¹²B in the p3/2–p1/2 shell model with pairing and quadrupole forces, spin 1

¹²B is modelled as three protons and five neutrons outside an inert ⁴He core, in the finite basis of the orbits 0p3/2 and 0p1/2 at ε = 0 and 3 MeV. They interact only through isovector pairing of time-reversed states, with G = 1 MeV (so that a J = 0 pair in one orbit gains (j + ½)G), and the force −0.7 MeV·(r₁r₂/b²)² P₂(cos θ₁₂) between distinct nucleons, for oscillator orbitals of length b. Bound E, the lowest of the 9 levels with spin I = 1.

After allowing for any numerical error, bounds are rounded outwards (lower ones down, upper ones up). Gaps come from the printed numbers.

Diagonal elements of the interaction V, in MeV:
p3/2–p3/2, J = 0…3: −2.88, −0.17, 0.53, −0.17
p3/2–p1/2, J = 1, 2: −0.88, −0.17 (T = 0) and 0.88, 0.17 (T = 1)
p1/2–p1/2, J = 0, 1: −1.00, 0
Between J = 0 pairs in p3/2, p1/2, V ≈ [−2.88, −2.65; −2.65, −1.00].

Average over all determinants of protons (p3/2)³, neutrons (p3/2)⁴ (p1/2)¹. Pair counts times means of the unrounded V, isospin 0 then 1, are 7.5·(−0.1750) + 13.5·(−0.0417) for p3/2–p3/2 and 1.5·(−0.4375) + 5.5·0.4375 for p3/2–p1/2. With Σε = 3, this centroid, taken without regard to spin, is 2.87.

H is the sum over 28 pairs of V + (ε₁ + ε₂)/7, whose lowest eigenvalues, with their (J, T), are at least −4.492 (0, 1), −1.486 (1, 0), −0.176 (3, 0) and 0.067 (2, 1). So E ≥ 28·(−4.492) ≥ −125.78. By Yang's bound one pair state holds at most 8·6/(2·12) = 2 pairs, so filling the multiplets gives E ≥ 6·(−4.492) + 6·(−1.486) + 14·(−0.176) + 2·0.067 ≥ −38.20.

Minimizing ⟨H⟩ over two-body density matrices that obey necessary conditions gives a lower bound. Coupled to good angular momentum, the matrix has 15 entries, with ⟨I²⟩ = 2 (which fixes the spin only on average) and ⟨T²⟩ ≥ 2. D, Q and G require ⟨O†O⟩ ≥ 0 for O = aa, a†a† and a†a, and T1 and T2 require ⟨O†O + OO†⟩ ≥ 0 for a†a†a† and a†a†a, in blocks labelled by the rank and isospin of O. Where a row's optimum clearly violates a block not yet imposed, one is named. The last row gives up isospin averaging, to fix exactly Z = 3 valence protons.
conditions | blocks, largest size | E ≥ | gap | violated eigenvalue | time
D | 6, 3 | −62.36 | 1345% | G(1, 0): −4.3 | 20 ms
DQ | 12, 3 | −11.24 | 268% | G(1, 0): −1.0 | 20 ms
DG | 14, 4 | −4.15 | 119% | Q(1, 0): −0.13 | 30 ms
DQG | 20, 4 | −2.64 | 87% | T2(1/2, 1/2): −0.055 | 30 ms
+T1 | 27, 5 | −2.64 | 87% | T2(1/2, 1/2): −0.055 | 40 ms
+T2 | 36, 17 | −2.29 | 80% | – | 80 ms
+sharp Z | 40, 33 | 0.80 | 15% | – | 0.2 s
From above, diagonalization (24 states, 20 ms) gives 1.51. So 0.80 ≤ E ≤ 1.51 MeV, with the lower bound from the +sharp Z row, whose own certificate isn't printed. Gaps to that upper bound are shares of 4.75 MeV, the depth of V's lowest eigenvalue.

In the trial state, the DQG certificate's squares make up its gap of 4.15 MeV (G 98%, Q 2%). Of its 8 G blocks, these matter most. Listed, from unrounded values, are the lowest eigenvalue at the DQ optimum, the MeV lost if the block is dropped, its squares' value in the trial state, and the main transitions in its leading square.
block | eigenvalue | loss | value | transitions
(1, 0) | −1.00 | 3.6 | 3.39 | 68% p1/2→p3/2, 13% p3/2→p1/2, 10% p3/2→p3/2
(2, 0) | −0.34 | 1.4 | 0.43 | 77% p1/2→p3/2, 23% p3/2→p1/2
(3, 0) | −0.07 | 0.058 | 0.22 | 100% p3/2→p3/2

The orbits' occupations (uncertified), and the number of pairs in the fullest J = 0 isotriplet:
optimum | p3/2 | p1/2 | pairs
DQ | 6.00 | 2.00 | 4.92
DQG | 6.33 | 1.67 | 2.91
+T1 | 6.33 | 1.67 | 2.91
+T2 | 6.52 | 1.48 | 2.80
diagonalization | 6.65 | 1.35 | 2.18

With ⟨H⟩ ≤ 1.51 added, the last rung proves that the lowest state has, on average, 5.76 to 6.86 nucleons in p3/2 and 1.14 to 2.24 in p1/2. So p3/2 holds at least 0.14 fewer than the 7 of simple filling.